Casimir inequalities for a spin-½ Heisenberg strip with three sites and two octagons per cell

Each cell n ∈ ℤ has spins aₙ, bₙ and cₙ of length ½ (ħ = 1), and

H = Σₙ [3 (aₙ·bₙ + bₙ·cₙ₊₁ + aₙ·cₙ) + 4 cₙ·aₙ₊₂].

Bound the ground-state energy per cell, e, in exact rationals by adding angular momenta.

Bounds and percentage ranges are rounded outwards (lower ends down, upper ends up). The gap and percentages come from the printed bounds.

Averaged over n, let x = ⟨aₙ·bₙ + bₙ·cₙ₊₁⟩/2, y = ⟨aₙ·cₙ⟩ and z = ⟨cₙ·aₙ₊₂⟩, so that e = 6x + 3y + 4z. A block here is two groups of spins, with one coupling inside each and one between them. The pairs in a group of total length A add up to [A(A + 1) − Σs(s + 1)]/2, and groups of lengths A ≥ B have a scalar product in [−B(A + 1), AB]. A block's lowest level, averaged over its images under the lattice's symmetries, is a linear inequality on the means, and a linear program combines these.

Single bonds give x ≥ −3/4, y ≥ −3/4 and z ≥ −3/4, so e ≥ −9/2 − 9/4 − 3 = −39/4 = −9.75.

Blocks of three spins:
- b₁·(a₁ + c₂) ≥ −½×(1 + 1), so x ≥ −1/2 (the last optimum had −3/4).
- a₃·(c₁ + b₃) ≥ −½×(1 + 1), so x + z ≥ −1 (was −3/2).
- c₁·(a₁ + a₃) ≥ −½×(1 + 1), so y + z ≥ −1 (was −3/2).
Then e = 5x + (x + z) + 3(y + z) ≥ −5/2 − 1 − 3 = −13/2 = −6.5. An optimal point is x = −1/2, y = −1/2, z = −1/2.

Blocks of four spins:
- a₃·(c₁ + b₃ + c₃) ≥ −½×(3/2 + 1), so x + y + z ≥ −5/4 (was −3/2).
Then e = 2x + 3(x + y + z) + (x + z) ≥ −1 − 15/4 − 1 = −23/4 = −5.75. An optimal point is x = −1/2, y = −1/4, z = −1/2. Such blocks of five or six gain nothing in x, y and z alone.

All two-group blocks of up to six among nine consecutive spins (ordered a₁, b₁, c₁, a₂, …), with 17 unknowns, stay at −23/4.

From above, take products of blocks in which two groups at full length are coupled to their least total spin. The projection theorem gives the moments, and a bond between blocks has their product. Periods of 1, 2 and 3 cells were searched.
- Single spins, repeated every two cells: point a₁, b₂, c₂ up and b₁, c₁, a₂ down. Then x = −1/4, y = −1/4 and z = −1/4, so e ≤ −13/4 = −3.25.
- Pairs, repeated every two cells: couple b₁ with c₂ to a singlet, so that ⟨b₁·c₂⟩ = −3/4; likewise c₁ with a₃; likewise a₂ with b₂. Then x = (2×0 − 2×3/4)/4 = −3/8, y = 0 and z = (−3/4 + 0)/2 = −3/8, so e ≤ −15/4 = −3.75.
- Up to five spins, repeated every two cells: couple c₁ + b₃ (spin 1) with a₃ to total spin ½, pointing up, so that, for example, ⟨c₁·a₃⟩ = −1/2, ⟨cᶻ₁⟩ = 1/3 and ⟨aᶻ₃⟩ = −1/6; likewise c₂ + b₄ with a₄, pointing down. Then x = (−2×1/2 − 2×1/9)/4 = −11/36, y = −1/18 and z = −1/2, so e ≤ −4.

Numerically, locally translation-invariant density matrices on 11 spins certify e ≥ −5.196 (2 s for the best cluster tried), and a matrix-product state of bond dimension 32 certifies e ≤ −4.914 (1 s). The gap between the rational bounds −23/4 and −4 is 1.75, about 36% of |e| ≈ 4.914. By the numerical bounds, the rational lower bound's own error is 31 to 48% of that gap.

The matrix-product state has x = −0.4069, y = −0.2895 and z = −0.4012 (uncertified). Its excess over −23/4, which includes its own error, is the sum of each inequality's slack times its multiplier:

inequality | slack | multiplier | product
x ≥ −1/2 | 0.0931 | 2 | 0.1862
x + y + z ≥ −5/4 | 0.1524 | 3 | 0.4572
x + z ≥ −1 | 0.1919 | 1 | 0.1919

These products, from the rounded means, add up to 0.8353.

With coupling J on the z bonds, e = 6x + 3y + Jz. Other blocks then matter too:
- a₁·(b₁ + c₁) ≥ −½×(1 + 1), so x + y ≥ −1.

J | optimal x, y, z | e ≥
0 to 3 | −1/2, −1/2, −1/4 | −9/2 − (1/4)J
3 to 6 | −1/2, −1/4, −1/2 | −15/4 − (1/2)J
6 to 12 | −1/4, −1/4, −3/4 | −9/4 − (3/4)J